Adsorbed layer on the checkerboard lattice, with a hard core, V₃, V₄, V₅ and V₅′

The infinite checkerboard lattice consists of the integer points (x, y) with x + y odd, with metric R² = x² + y². Only symmetries that also keep the grid of points with x and y both even count. Each site has an occupation n = 0 or 1, and H = Σ V nᵢnⱼ, counting each pair once, with couplings labelled by symmetry class. No two particles may form a pair of class 1, 2 or 2′. The particles model adatoms on the bridge sites of an fcc(100) face, ignoring any lower symmetry of the substrate.

class | R² | example | pairs per site
1 | 2 | (1,0) to (0,1) | 2
2 | 4 | (−1,0) to (1,0) | 1
2′ | 4 | (0,1) to (2,1) | 1
3 | 8 | (−1,0) to (1,2) | 2
4 | 10 | (3,0) to (0,1) | 4
5 | 16 | (−3,0) to (1,0) | 1
5′ | 16 | (0,1) to (4,1) | 1

Bound the least energy per site E₀ at each coverage θ from 0 to close packing, for (V₃, V₄, V₅, V₅′) = (10, 3, −1, 6), (10, 11, 1, 9), (5, 4, 2, 1), (5, 4, 3, 2), (3, 1, 2, 1), (6, 4, 2, −1), (12, 2, −8, −3), (10, 4, 1, −3) and (20, 17, −7, 4).

With spatial averages θ = ⟨n⟩ and P = ⟨nᵢnⱼ⟩, the energy per site is E = 2V₃P₃ + 4V₄P₄ + V₅P₅ + V₅′P₅′. An inequality that holds in every state of a small cluster can be averaged over all the cluster's symmetry images. That makes it a linear constraint on these moments in any configuration, periodic or not. Below, a, b, c, … are the values on a cluster's sites, in order, and brackets give the classes of their pairs. Coexisting domains of two structures attain the chord between their points (θ, E). Kanamori's method proves a chord to be E₀ by writing E minus the chord as a sum of nonnegative terms.

For (10, 3, −1, 6), E = 20P₃ + 12P₄ − P₅ + 6P₅′. A search of periodic cells suggests these structures, with moments (θ, P₃, P₄, P₅, P₅′):
I: the empty lattice; (0, 0, 0, 0, 0); E = 0
II: particles only where 2x + y ≡ 0 mod 8 (8-site cell); (1/8, 0, 0, 1/8, 0); E = −1/8
III: particles only where 2x − y ≡ 0 mod 5 (10-site √5×√5 cell); (1/5, 0, 1/10, 0, 0); E = 6/5
IV: particles only where 3x + y ≡ 1 mod 8 (8-site cell); (1/4, 1/8, 1/8, 0, 0); E = 4

On the 4-site cluster a (0,−1), b (−3,0), c (1,0), d (0,1) [ac, ad, cd excluded; ab, bd in class 4; bc in 5], the integer N = a−b+c+d has ⟨N⟩ = 2θ and ⟨N²⟩ = 4θ − 4P₄ − 2P₅, so N(N−1) ≥ 0 gives L₁ = θ − 2P₄ − P₅ ≥ 0.
Chord I–II is exact, as E + θ = L₁ + 20P₃ + 14P₄ + 6P₅′ ≥ 0.
On the 8-site cluster a (0,−1), b (−1,0), c (1,0), d (−2,1), e (0,1), f (2,1), g (−1,2), k (1,2) [ab, ac, ae, bc, bd, be, bg, ce, cf, ck, de, dg, ef, eg, ek, fk, gk excluded; ad, af, bk, cg in 3; ag, ak, bf, cd, dk, fg in 4; df in 5′], N = a+b+c+d+e+f+g+k has ⟨N⟩ = 8θ and ⟨N²⟩ = 8θ + 8P₃ + 12P₄ + 2P₅′, so (N−1)(N−2) ≥ 0 gives L₂ = 1 − 8θ + 4P₃ + 6P₄ + P₅′ ≥ 0.
Chord II–III is exact, as E − ((53/3)θ − 7/3) = L₁ + (7/3)L₂ + (32/3)P₃ + (11/3)P₅′ ≥ 0.
On a (0,−1), b (−1,0), c (1,0), d (0,1), e (2,1), f (1,2) [ab, ac, ad, bc, bd, cd, ce, cf, de, df, ef excluded; ae, bf in 3; af, be in 4], N = a+b+c+d+e+f has ⟨N⟩ = 6θ and ⟨N²⟩ = 6θ + 4P₃ + 4P₄, so (N−1)(N−2) ≥ 0 gives L₃ = 1 − 6θ + 2P₃ + 2P₄ ≥ 0.
Chord III–IV is exact, as E − (56θ − 10) = 4L₁ + 10L₃ + 3P₅ + 6P₅′ ≥ 0.
On (−1,0), (3,0), (1,2) [ac, bc in 3; ab in 5], (a+b−c)(a+b−c−1) ≥ 0 gives L₄ = θ − 2P₃ + P₅ ≥ 0.
Also 1/4 − θ = (1/4)L₁ + (1/4)L₃ + (1/4)L₄, so IV is close-packed.

So at chemical potential μ the ground state has θ = 1/8 for −1 < μ < 53/3 and θ = 1/5 for 53/3 < μ < 56. A linear program at fixed θ also bounds E₀, starting from the range that the one-site moment leaves each term alone (Fréchet's inequalities). The table gives its bound at the θ of II, III and IV as larger clusters are admitted, and the worst gap there, relative to |E| = 4 of IV.

θ | 1/8 | 1/5 | 1/4 | gap
each term alone (Fréchet) | −1/8 | −1/5 | −1/4 | 106%
plus L on ≤ 3 sites | −1/8 | −1/5 | −1/4 | 106%
plus L on ≤ 4 sites | −1/8 | −1/5 | −1/4 | 106%
plus L on ≤ 6 sites | −1/8 | 6/5 | 4 | 0
plus L on ≤ 8 sites | −1/8 | 6/5 | 4 | 0

For (10, 11, 1, 9), E = 20P₃ + 44P₄ + P₅ + 9P₅′. The candidates are:
I: θ = 0, E = 0
V: particles only at (0,1), (3,4), with periods (6,0), (0,6) (18-site 3×3 cell); (1/9, 0, 0, 0, 0); E = 0
II: θ = 1/8, E = 1/8
VI: particles only where 2x + y ≡ 1 mod 6 (6-site cell); (1/6, 1/12, 0, 0, 0); E = 5/3
VII: particles only at (1,0), with periods (2,2), (2,−2) (4-site √2×√2 cell); (1/4, 1/4, 0, 1/4, 1/4); E = 15/2

Chord I–V is exact, as E = 20P₃ + 44P₄ + P₅ + 9P₅′ ≥ 0.
On a (1,−2), b (0,−1), c (2,−1), d (−1,0), e (1,0), f (3,0), g (0,1), k (2,1), l (1,2) [ab, ac, ae, bc, bd, be, bg, ce, cf, ck, de, dg, ef, eg, ek, el, fk, gk, gl, kl excluded; ad, af, bk, cg, dl, fl in 3; ag, ak, bf, bl, cd, cl, dk, fg in 4; df in 5; al in 5′], N = a+b+c+d+e+f+g+k+l has ⟨N⟩ = 9θ and ⟨N²⟩ = 9θ + 12P₃ + 16P₄ + 2P₅ + 2P₅′, so (N−1)(N−2) ≥ 0 gives L₅ = 1 − 9θ + 6P₃ + 8P₄ + P₅ + P₅′ ≥ 0.
Chord V–II is exact, as E − (9θ − 1) = L₅ + 14P₃ + 36P₄ + 8P₅′ ≥ 0.
Chord II–VI is exact, as E − (37θ − 9/2) = (7/2)L₂ + L₅ + 15P₄ + (9/2)P₅′ ≥ 0.
On a (−1,0), b (1,0), c (−2,1), d (0,1), e (2,1), f (−1,2), g (1,2) [ab, ac, ad, af, bd, be, bg, cd, cf, de, df, dg, eg, fg excluded; ag, bf in 3; ae, bc, cg, ef in 4; ce in 5′], N = a+b+c+d+e+f+g has ⟨N⟩ = 7θ and ⟨N²⟩ = 7θ + 4P₃ + 8P₄ + 2P₅′, so (N−1)(N−2) ≥ 0 gives L₆ = 1 − 7θ + 2P₃ + 4P₄ + P₅′ ≥ 0.
On a (0,−1), b (2,−1), c (−1,0), d (1,0), e (3,0), f (0,1), g (2,1) [ab, ac, ad, af, bd, be, bg, cd, cf, de, df, dg, eg, fg excluded; ag, bf in 3; ae, bc, cg, ef in 4; ce in 5], N = a+b+c+d+e+f+g has ⟨N⟩ = 7θ and ⟨N²⟩ = 7θ + 4P₃ + 8P₄ + 2P₅, so (N−1)(N−2) ≥ 0 gives L₇ = 1 − 7θ + 2P₃ + 4P₄ + P₅ ≥ 0.
Chord VI–VII is exact, as E − (70θ − 10) = 9L₆ + L₇ + 4P₄ ≥ 0.
So θ = 1/9 for 0 < μ < 9, θ = 1/8 for 9 < μ < 37 and θ = 1/6 for 37 < μ < 70. At θ = 1/4 the linear program's bound, with Fréchet's inequalities always kept, drops from 15/2 to 21/4 without L₆. No other single L matters there.

For (5, 4, 2, 1), E = 10P₃ + 16P₄ + 2P₅ + P₅′. The candidates are:
I: θ = 0, E = 0
V: θ = 1/9, E = 0
VIII: particles only where 2x + y ≡ 1 mod 8 (8-site cell); (1/8, 0, 0, 0, 1/8); E = 1/8
VI: θ = 1/6, E = 5/6
III: θ = 1/5, E = 8/5
VII: θ = 1/4, E = 13/4

Chord I–V is exact, as E = 10P₃ + 16P₄ + 2P₅ + P₅′ ≥ 0.
Chord V–VIII is exact, as E − (9θ − 1) = L₅ + 4P₃ + 8P₄ + P₅ ≥ 0.
On a (0,−1), b (2,−1), c (−1,0), d (1,0), e (3,0), f (0,1), g (2,1), k (1,2) [ab, ac, ad, af, bd, be, bg, cd, cf, de, df, dg, dk, eg, fg, fk, gk excluded; ag, bf, ck, ek in 3; ae, ak, bc, bk, cg, ef in 4; ce in 5], N = a+b+c+d+e+f+g+k has ⟨N⟩ = 8θ and ⟨N²⟩ = 8θ + 8P₃ + 12P₄ + 2P₅, so (N−1)(N−2) ≥ 0 gives L₈ = 1 − 8θ + 4P₃ + 6P₄ + P₅ ≥ 0.
Chord VIII–VI is exact, as E − (17θ − 2) = L₅ + L₈ + 2P₄ ≥ 0.
Chord VI–III is exact, as E − (23θ − 3) = L₂ + L₇ + L₈ ≥ 0.
Chord III–VII is exact, as E − (33θ − 5) = 2L₃ + L₆ + 2L₇ ≥ 0.
So θ = 1/9 for 0 < μ < 9, θ = 1/8 for 9 < μ < 17, θ = 1/6 for 17 < μ < 23 and θ = 1/5 for 23 < μ < 33. At θ = 1/4 the linear program's bound drops from 13/4 to 3 without L₆. No other single L matters there.

For (5, 4, 3, 2), E = 10P₃ + 16P₄ + 3P₅ + 2P₅′. The candidates are:
I: θ = 0, E = 0
V: θ = 1/9, E = 0
VI: θ = 1/6, E = 5/6
III: θ = 1/5, E = 8/5
IV: θ = 1/4, E = 13/4

Chord I–V is exact, as E = 10P₃ + 16P₄ + 3P₅ + 2P₅′ ≥ 0.
Chord V–VI is exact, as E − (15θ − 5/3) = (5/3)L₅ + (8/3)P₄ + (4/3)P₅ + (1/3)P₅′ ≥ 0.
Chord VI–III is exact, as E − (23θ − 3) = L₅ + L₆ + L₇ + P₅ ≥ 0.
Chord III–IV is exact, as E − (33θ − 5) = 2L₃ + 2L₆ + L₇ + 2P₅ ≥ 0.
So θ = 1/9 for 0 < μ < 15, θ = 1/6 for 15 < μ < 23 and θ = 1/5 for 23 < μ < 33.

For (3, 1, 2, 1), E = 6P₃ + 4P₄ + 2P₅ + P₅′. The candidates are:
I: θ = 0, E = 0
V: θ = 1/9, E = 0
III: θ = 1/5, E = 2/5
IV: θ = 1/4, E = 5/4

Chord I–V is exact, as E = 6P₃ + 4P₄ + 2P₅ + P₅′ ≥ 0.
Chord V–III is exact, as E − ((9/2)θ − 1/2) = (1/2)L₅ + 3P₃ + (3/2)P₅ + (1/2)P₅′ ≥ 0.
Chord III–IV is exact, as E − (17θ − 3) = L₁ + 3L₃ + 3P₅ + P₅′ ≥ 0.
So θ = 1/9 for 0 < μ < 9/2 and θ = 1/5 for 9/2 < μ < 17. At θ = 1/4 the linear program's bound drops from 5/4 to 1 without L₁. No other single L matters there.

For (6, 4, 2, −1), E = 12P₃ + 16P₄ + 2P₅ − P₅′. The candidates are:
I: θ = 0, E = 0
VIII: θ = 1/8, E = −1/8
IX: particles only where 3x + y ≡ 1 mod 12 (12-site cell); (1/6, 0, 1/24, 1/12, 1/12); E = 3/4
X: particles only where 4x + y ≡ 0, 9, 15 mod 16 (16-site cell); (3/16, 1/16, 1/32, 1/16, 1/8); E = 5/4
III: θ = 1/5, E = 8/5
VII: θ = 1/4, E = 13/4

On a (1,0), b (0,1), c (4,1), d (1,2) [ab, ad, bd excluded; ac, cd in 4; bc in 5′], N = a+b−c+d has ⟨N⟩ = 2θ and ⟨N²⟩ = 4θ − 4P₄ − 2P₅′, so N(N−1) ≥ 0 gives L₉ = θ − 2P₄ − P₅′ ≥ 0.
Chord I–VIII is exact, as E + θ = L₉ + 12P₃ + 18P₄ + 2P₅ ≥ 0.
On a (1,−2), b (0,−1), c (2,−1), d (−1,0), e (1,0), f (−2,1), g (0,1), k (2,1), l (−1,2), m (1,2), add these lines, whose means follow the arrows:
  −(b + c + d + e + g + k + l + m) → −8θ
  bk + cg + dm + el → 4P₃
  ak + bl + bm + cd + cm + dk + fm + kl → 8P₄
  cl − af → 0, in a further class 6, with R² = 18
Over 43 allowed states the least sum is −1, so L₁₀ = 1 − 8θ + 4P₃ + 8P₄ ≥ 0.
Chord VIII–IX is exact, as E − (21θ − 11/4) = 2L₈ + L₉ + (3/4)L₁₀ + P₃ ≥ 0.
On a (0,−1), b (2,−1), c (−1,0), d (1,0), e (0,1), f (2,1), g (1,2) [ab, ac, ad, ae, bd, bf, cd, ce, de, df, dg, ef, eg, fg excluded; af, be, cg in 3; ag, bc, bg, cf in 4], N = a+b+c+d+e+f+g has ⟨N⟩ = 7θ and ⟨N²⟩ = 7θ + 6P₃ + 8P₄, so (N−1)(N−2) ≥ 0 gives L₁₁ = 1 − 7θ + 3P₃ + 4P₄ ≥ 0.
Chord IX–X is exact, as E − (24θ − 13/4) = 2L₈ + L₉ + (1/4)L₁₀ + L₁₁ ≥ 0.
Chord X–III is exact, as E − (28θ − 4) = L₇ + L₈ + L₉ + 2L₁₁ ≥ 0.
Chord III–VII is exact, as E − (33θ − 5) = L₃ + 2L₇ + L₉ + 2L₁₁ ≥ 0.
So θ = 1/8 for −1 < μ < 21, θ = 1/6 for 21 < μ < 24, θ = 3/16 for 24 < μ < 28 and θ = 1/5 for 28 < μ < 33.

For (12, 2, −8, −3), E = 24P₃ + 8P₄ − 8P₅ − 3P₅′. The candidates are:
I: θ = 0, E = 0
XI: particles only at (1,0), with periods (4,0), (0,4) (8-site 2×2 cell); (1/8, 0, 0, 1/8, 1/8); E = −11/8
IX: θ = 1/6, E = −7/12
III: θ = 1/5, E = 4/5
VII: θ = 1/4, E = 13/4

Chord I–XI is exact, as E + 11θ = 8L₁ + 3L₉ + 24P₃ + 30P₄ ≥ 0.
Chord XI–IX is exact, as E − (19θ − 15/4) = 8L₁ + 3L₉ + (15/4)L₁₀ + 9P₃ ≥ 0.
Chord IX–III is exact, as E − ((83/2)θ − 15/2) = 8L₁ + 3L₉ + (15/2)L₁₁ + (3/2)P₃ ≥ 0.
Chord III–VII is exact, as E − (49θ − 9) = 8L₁ + 3L₃ + 3L₉ + 6L₁₁ ≥ 0.
So θ = 1/8 for −11 < μ < 19, θ = 1/6 for 19 < μ < 83/2 and θ = 1/5 for 83/2 < μ < 49. At θ = 1/4 the linear program's bound drops from 13/4 to 2 without L₁. No other single L matters there.

For (10, 4, 1, −3), E = 20P₃ + 16P₄ + P₅ − 3P₅′. The candidates are:
I: θ = 0, E = 0
VIII: θ = 1/8, E = −3/8
IX: θ = 1/6, E = 1/2
III: θ = 1/5, E = 8/5
VII: θ = 1/4, E = 9/2

Chord I–VIII is exact, as E + 3θ = 3L₉ + 20P₃ + 22P₄ + P₅ ≥ 0.
Chord VIII–IX is exact, as E − (21θ − 3) = L₈ + 3L₉ + 2L₁₀ + 8P₃ ≥ 0.
Chord IX–III is exact, as E − (33θ − 5) = 4L₁ + 5L₈ + 3L₉ ≥ 0.
Chord III–VII is exact, as E − (58θ − 10) = 9L₃ + L₇ + 3L₉ ≥ 0.
So θ = 1/8 for −3 < μ < 21, θ = 1/6 for 21 < μ < 33 and θ = 1/5 for 33 < μ < 58. At θ = 1/4 the linear program's bound drops from 9/2 to 15/4 without L₉. No other single L matters there.

For (20, 17, −7, 4), E = 40P₃ + 68P₄ − 7P₅ + 4P₅′. The candidates are:
I: θ = 0, E = 0
II: θ = 1/8, E = −7/8
XII: particles only where 3x + 2y ≡ 1, 3 mod 12 (12-site cell); (1/6, 1/12, 0, 1/6, 0); E = 13/6
VII: θ = 1/4, E = 37/4

Chord I–II is exact, as E + 7θ = 7L₁ + 40P₃ + 82P₄ + 4P₅′ ≥ 0.
Chord II–XII is exact, as E − (73θ − 10) = 7L₁ + 4L₂ + 6L₁₀ + 10P₄ ≥ 0.
Chord XII–VII is exact, as E − (85θ − 12) = 7L₁ + 4L₆ + 8L₁₀ + 2P₄ ≥ 0.
So θ = 1/8 for −7 < μ < 73 and θ = 1/6 for 73 < μ < 85. At θ = 1/4 the linear program's bound drops from 37/4 to 33/4 without L₆. No other single L matters there.

The searches whose results were kept took 0.2 s, with candidate clusters and inequalities already listed.